Quantum bond vibrations in perylene, C₂₀H₁₂

In a Su–Schrieffer–Heeger model without Coulomb terms, 20 π electrons in all, each of spin ½, move on 20 carbon atoms, bonded along 1–2–3–4–5–6–7–8–9–10–1, 3–8, 7–19–20–11–12–13–14–15–16–17–18–19, 9–11, 15–20. The one-electron matrix h has −t on each of the 24 bonds, and each t is the coordinate of its own untruncated oscillator, with the potential (t − 1)²/κ and the quantum ω. In units of an unstrained bond's hopping, κ = 1 and ω = 0.1. Enclose the ground energy E, counted from the free oscillators' zero-point energy.

Bounds are rounded outwards (lower ones down, upper ones up), and both terms of a bond's energy are rounded so as to lower it. The tables' gaps come from the printed numbers.

At t = 1, det(x + h) = (x − 1)⁴(x + 1)⁴(x³ − 3x − 1)(x³ − 3x + 1)(x³ + 2x² − 5x − 9)(x³ − 2x² − 5x + 9). The occupied Hückel levels are −2.588, −2.182, −1.879, −1.594, −1.532, −1.000, −1.000, −1.000, −1.000, −0.347, which before rounding give −28.245. A Lewis structure that doubles 1–10, 2–3, 4–5, 6–7, 8–9, 11–20, 12–13, 14–15, 16–17, 18–19, at t = 2, gives E ≤ −10·3 = −30.

At any geometry the electrons' energy is at least −tr|X|, with X = h − μ, and tr|X| ≤ tr(A + XA⁻¹X)/2 for every matrix A > 0. That is quadratic in the t's, so H lies above a set of softened harmonic oscillators. For μ = 0 and a diagonal A, each atom adds −A/2. A bond gains −ct², with c the mean of 1/A on its two atoms, and its ground energy is −c/(1 − κc) + (ω/2)(√(1 − κc) − 1).
A = 2.6, as in McClelland's bound, gives E ≥ −20·1.3 − 24(0.625 + 0.0108) = −41.2592. Better, take A = 2.4 on the twelve atoms with two bonds and 2.8 on the eight atoms with three bonds:
eight bonds of type 2–2: c = 5/12, 1 − κc = 7/12, energy −0.7143 − 0.0119
eight bonds of type 2–3: c = 65/168, 1 − κc = 103/168, energy −0.6311 − 0.0109
eight bonds of type 3–3: c = 5/14, 1 − κc = 9/14, energy −0.5556 − 0.01
So E ≥ −(12·2.4 + 8·2.8)/2 − 8·0.7262 − 8·0.642 − 8·0.5656 = −41.0704.

From above, relaxing the bonds to t = 1 + κp, with p the bond order, moves the levels to −4.00, −3.49, −3.00, −2.56, −2.49, −1.66, −1.61, −1.58, −1.57, −0.71, at an elastic cost of 8.577. From the unrounded levels, that determinant gives E ≤ −36.768, and mixing in states with one phonon and one electron–hole pair gives E ≤ −36.863 (50 ms). The unrounded levels' HOMO–LUMO gap goes from 0.695 to 1.412. The tables give upper minus lower bound relative to the upper bound's gain over Hückel, here 8.618. The choice A = |X|, with μ at the Fermi level, makes the inequality exact at one geometry. At the relaxed one its diagonal is 2.22, 2.11, 2.50, 2.11, 2.22, 2.11, 2.43, 2.43, 2.43, 2.11, 2.43, 2.11, 2.22, 2.11, 2.50, 2.11, 2.22, 2.11, 2.43, 2.43. The first two rows are worked above, and each later bound is a separate certificate with a full matrix A.
A | E ≥ | gap
a number | −41.2592 | 51%
by number of bonds | −41.0704 | 49%
|X| with every t ≈ 1.59 | −37.481 | 7.2%
|X| at the relaxed geometry | −37.170 | 3.6%
optimized (10 ms) | −37.164 | 3.5%

At the relaxed geometry the comparison potential touches the true one and is convex, so for classical nuclei that geometry is the global minimum (to 10⁻⁶ in energy). The optimized A leaves frequencies of 0.54 to 0.80 times ω. Against the determinant it loses 0.396, 1.4% of that in the potential's minimum and 98.6% in zero-point energy, while the phonon admixture gains 0.095. Uncertified:
bonds | Hückel p | relaxed t | mean t in the lower bound
1–2, 4–5, 13–14, 16–17 | 0.71 | 1.74 | 1.73
1–10, 5–6, 12–13, 17–18 | 0.63 | 1.59 | 1.59
2–3, 3–4, 14–15, 15–16 | 0.55 | 1.53 | 1.53
3–8, 15–20 | 0.53 | 1.56 | 1.55
6–7, 9–10, 11–12, 18–19 | 0.64 | 1.70 | 1.67
7–8, 8–9, 11–20, 19–20 | 0.53 | 1.52 | 1.51
7–19, 9–11 | 0.41 | 1.34 | 1.36

one change | range of relaxed t | E ≥, relaxed A | E ≥, optimized A | E ≤ | gap
ω = 0.03 | as above | −36.889 | −36.889 | −36.797 | 1.1%
ω = 0.3 | as above | −37.973 | −37.924 | −37.027 | 10%
ω = 0.5 | as above | −38.775 | −38.650 | −37.168 | 17%
ω = 1 | as above | −40.781 | −40.356 | −37.451 | 32%
κ = 0.1 | 1.04 to 1.07 | −29.147 | −29.147 | −29.107 | 4.6%
κ = 0.2 | 1.08 to 1.14 | −30.045 | −30.045 | −29.969 | 4.4%
κ = 0.3 | 1.12 to 1.22 | −30.941 | −30.940 | −30.830 | 4.3%
κ = 1.2 | 1.40 to 1.90 | −38.944 | −38.937 | −38.591 | 3.3%
κ = 1.5 | 1.47 to 2.15 | −41.605 | −41.597 | −41.191 | 3.1%